Weighted Anderson clusters for the spin-(1, ½, ½) Heisenberg distorted diamond chain

Each cell n ∈ ℤ has spins aₙ, bₙ and cₙ of lengths 1, ½ and ½ (ħ = 1), and

H = Σₙ [aₙ·bₙ + cₙ·aₙ₊₁ + 1.5 bₙ·cₙ + 0.5 (aₙ·cₙ + bₙ·aₙ₊₁)].

Bound the ground-state energy per cell, e, by sharing each coupling among its copies in a finite cluster, equally and then optimally.

Gaps come from the printed, rounded bounds.

If the translates of K add up to H, then e is at least K's lowest level. All bounds are verified and rounded outwards. On the consecutive sites a₁, b₁, c₁, a₂ (written a₁…a₂), equal shares give

K = a₁·b₁ + c₁·a₂ + (3/2) b₁·c₁ + (1/2) (a₁·c₁ + b₁·a₂).

For total spin 1, with a₁ + b₁ and a₁ + b₁ + c₁ of lengths (½, 0), (½, 1), (3/2, 1) or (3/2, 2), the matrix is [[−9/8, 7√2/12, 1/3, 0], [7√2/12, −11/8, √2/4, √10/12], [1/3, √2/4, −1/2, 5√5/24], [0, √10/12, 5√5/24, 0]]. The sectors of K begin at −(9 + 4√2)/8 ≈ −1.832 for total spin 0 (2 multiplets), −2.104 for 1 (4), −1.179 for 2 (3) and 1.875 for 3 (1). The lowest is a root of 512λ³ + 1344λ² + 312λ − 525. So e ≥ −2.104.

On a₁…b₂, equal shares give

K = (1/2) (a₁·b₁ + a₂·b₂ + a₁·c₁ + b₁·a₂) + c₁·a₂ + (3/2) b₁·c₁.

The sectors of K begin at −2.060 for total spin ½ (6 multiplets), −1.732 for 3/2 (7), −1.011 for 5/2 (4) and 1.875 for 7/2 (1). So e ≥ −2.060.

The lowest multiplet has ⟨a₁·b₁⟩ = −0.981 and ⟨a₂·b₂⟩ = −0.964. To first order, moving part of a positive coupling to a copy with a higher mean raises the level. Optimizing and rounding gives

K = 0.35 a₁·b₁ + 0.65 a₂·b₂ + c₁·a₂ + 1.5 b₁·c₁ + 0.5 a₁·c₁ + 0.5 b₁·a₂.

The sectors of K begin at −2.0585 for total spin ½, −1.924 for 3/2, −0.995 for 5/2 and 1.875 for 7/2. So e ≥ −2.059.

Matrix-product states of bond dimension χ give e ≤ −2.001 (χ = 2), −2.013 (χ = 4), −2.02961 (χ = 8) and −2.02974 (χ = 16 to 48). For 12 of the 21 clusters tried, picked by their results, the table has the lower bound with equal shares, that level's total spin, and the bound with optimized shares. A gap is the distance to −2.02974 as a fraction of |e| ≈ 2.02974.

cluster | spins | states | equal shares | total spin | gap | optimized | gap | time
a₁…a₂ | 4 | 36 | −2.104 | 1 | 3.7% | −2.104 | 3.7% | 0.01 s
a₁…b₂ | 5 | 72 | −2.060 | ½ | 1.5% | −2.059 | 1.4% | 0.01 s
a₁…c₂ | 6 | 144 | −2.256 | 1 | 11% | −2.047 | 0.85% | 0.03 s
a₁…a₃ | 7 | 432 | −2.053 | 1 | 1.1% | −2.0358 | 0.30% | 0.04 s
b₁…c₃ | 8 | 576 | −2.086 | 0 | 2.8% | −2.043 | 0.65% | 0.04 s
a₁…b₃ | 8 | 864 | −2.047 | ½ | 0.85% | −2.0335 | 0.19% | 0.1 s
c₁…a₄ | 8 | 864 | −2.047 | ½ | 0.85% | −2.0335 | 0.19% | 0.09 s
a₁…c₃ | 9 | 1728 | −2.149 | 1 | 5.9% | −2.0324 | 0.13% | 0.2 s
b₁…a₄ | 9 | 1728 | −2.149 | 1 | 5.9% | −2.0324 | 0.13% | 0.2 s
a₁…a₄ | 10 | 5184 | −2.041 | 1 | 0.55% | −2.03057 | 0.041% | 0.4 s
a₁…b₄ | 11 | 10368 | −2.041 | ½ | 0.55% | −2.03043 | 0.034% | 2 s
c₁…a₅ | 11 | 10368 | −2.041 | ½ | 0.55% | −2.03043 | 0.034% | 2 s

So −2.03043 ≤ e ≤ −2.02974. The lower bound comes from the row a₁…b₄, by a separate certificate that is not printed. Optimized, a₁…a₃ already beats the −2.041 of eleven spins with equal shares. The cluster b₁…c₃, which cuts a₁·b₁, a₁·c₁ on the left and c₃·a₄, b₃·a₄ on the right, leaves an optimized gap of 0.01326, which is 3.5 times the 0.00376 of a₁…b₃, which cuts c₀·a₁, b₀·a₁ on the left and b₃·c₃, a₃·c₃, b₃·a₄ on the right. On b₁…a₄ optimizing gains 0.1166. With the rest kept equal, reweighting aₙ·bₙ and cₙ·aₙ₊₁ alone recovers 56% of the unrounded gain; bₙ·cₙ alone, 92%; aₙ·cₙ and bₙ·aₙ₊₁ alone, 59% (separate gains need not add up).

On c₁…a₅, the rounded shares below, listed from left to right, prove e ≥ −2.03063. This cluster's −2.03043 in the table above uses the shares before rounding. At the optimum, some state of the lowest level gives all copies of a term one mean. The means are uncertified.

term | copies' means at equal shares | new shares | common mean at the optimum | trial state
aₙ·bₙ | −0.99, −0.98, −0.97 | 0.03, 0.52, 0.45 | −0.982 | −0.983
cₙ·aₙ₊₁ | −0.99, −0.97, −0.96, −0.99 | 0, 0.45, 0.52, 0.03 | −0.982 | −0.983
bₙ·cₙ | −0.03, −0.03, 0.01 | 0.38, 0.75, 0.37 | −0.018 | −0.018
aₙ·cₙ | −0.04, −0.04, −0.09 | 0.1, 0.25, 0.15 | −0.039 | −0.036
bₙ·aₙ₊₁ | −0.03, −0.03, −0.14 | 0.15, 0.25, 0.1 | −0.039 | −0.036

Periodic rings have the uncertified energies per cell −2.0448 for 2 cells (below [−2.03043, −2.02974]), −2.0283 for 3 (above) and −2.0294 for 4 (above).

With coupling J on aₙ·cₙ and bₙ·aₙ₊₁, the cluster a₁…b₂ has these rounded best shares. The upper bounds use χ ≤ 16.

J | equal-share bound | shares of aₙ·bₙ | e ≥ | e ≤
0.25 | −2.127 | 1, 0 | −2.0825 | −2.0784
0.75 | −2.296 | 0.75, 0.25 | −2.277 | −2.140
1 | −2.718 | 1, 0 | −2.625 | −2.427
1.5 | −3.660 | 1, 0 | −3.466 | −3.247